Randomly cut springs in a harmonic kagome lattice: the zero-point energy

Atoms of mass 1 on an infinite kagome lattice move in two dimensions. A spring along the unit vector d costs ½K(d·(x_i − x_j))², with K = 2 to first neighbours (2 springs per atom) and K = 1 to second neighbours (2 springs per atom). Independently, with probability 1/2, each spring is removed.
Bound the quantum ground-state energy per atom, e, with ħ = 1.

Bounds and ranges, including those in percent, are rounded outwards (lower ends down, upper ends up). Gaps and other percentages come from the printed bounds.

Let ξ = 1 or 0 be the factor on a spring's stiffness, so that ξ_k = ⟨ξᵏ⟩ = 1/2 for every k ≥ 1. With D the force-constant matrix in mass-weighted coordinates, e = ½ tr √D per atom. This is 2.32854 to 2.32877 if every ξ = 1, and 0 if every ξ = 0. It is jointly concave in the ξ's and, as a trace norm, jointly convex in their square roots. By Jensen's inequality, the uniform crystal with ξ = 1/2 gives e ≤ 1.647, and that with ξ = 1/4 = ⟨√ξ⟩² gives e ≥ 1.164. The latter is also the energy of two pure domains, up to rounding.

At most μ₀ = 2 modes per atom can have ω > 0. The moments μ_k = tr Dᵏ per atom are sums over closed walks on the springs. Staying on one has the weight K(1/m_i + 1/m_j), and stepping to another at the same atom ±K/m times the cosine of their angle. Using one spring j times brings a factor ξ_j:
μ₁ = 12ξ₁ = 6
μ₂ = 40ξ₂ + 54ξ₁² = 67/2
μ₃ = 144ξ₃ + 540ξ₁ξ₂ + (297/2)ξ₁³ = 3609/16
μ₄ = 544ξ₄ + 2592ξ₁ξ₃ + (2625/2)ξ₂² + 3383ξ₁²ξ₂ + (121/2)ξ₁⁴ = 53593/32

Now 2e sums ω over the modes, and μ_k sums ω²ᵏ. By Hölder's inequality, e ≤ ½√(μ₀μ₁) ≤ 1.733 and e ≥ ½√(μ₁³/μ₂) ≥ 1.269. Polynomials that are nonnegative for ω ≥ 0 and have no odd power beyond ω, summed over the modes, do better:
(ω − 1)²(ω − 2.5)²(ω² + 7ω + 14.75) = ω⁶ − 17ω⁴ + 138.1875ω² − 214.375ω + 92.1875 ≥ 0, so 428.75e ≤ 92.1875μ₀ + 138.1875μ₁ − 17μ₂ + μ₃, or e ≤ 1.562.
ω(ω − 2)²(ω − 3)²(31ω³ + 310ω² + 1111ω + 1500) = 31ω⁸ − 842ω⁶ + 8623ω⁴ − 50004ω² + 54000ω ≥ 0, so 108000e ≥ 50004μ₁ − 8623μ₂ + 842μ₃ − 31μ₄, or e ≥ 1.381.

Such polynomials with n double roots need the moments up to μ_2n, and the best roots are Gauss nodes. The moments are exact, from an expansion in the fluctuations of ξ with the listed number of terms.
n | μ_2n/μ_(2n−1) | terms | e ≥ | e ≤ | gap/upper bound | seconds from n − 1 to n
2 | 7.42 | 2630 | 1.394 | 1.558 | 11% | 0.01
3 | 8.24 | 31566 | 1.433 | 1.520 | 5.7% | 0.09
4 | 8.72 | 374958 | 1.449 | 1.505 | 3.7% | 1
In all, 1.449 ≤ e ≤ 1.505.

The random mixture lies 24.4% to 29.3% above two pure domains. At other probabilities, with n = 3:
probability | μ₁ | μ₂ | e ≥ | e ≤ | excess over domains
0.1 | 10.8 | 79.74 | 2.1662 | 2.1953 | 3.3% to 4.8%
0.25 | 9 | 60.375 | 1.924 | 1.968 | 10.1% to 12.7%
0.75 | 3 | 13.375 | 0.7933 | 0.8095 | 36.2% to 39.1%
0.9 | 1.2 | 4.54 | 0.33298 | 0.33465 | 42.9% to 43.8%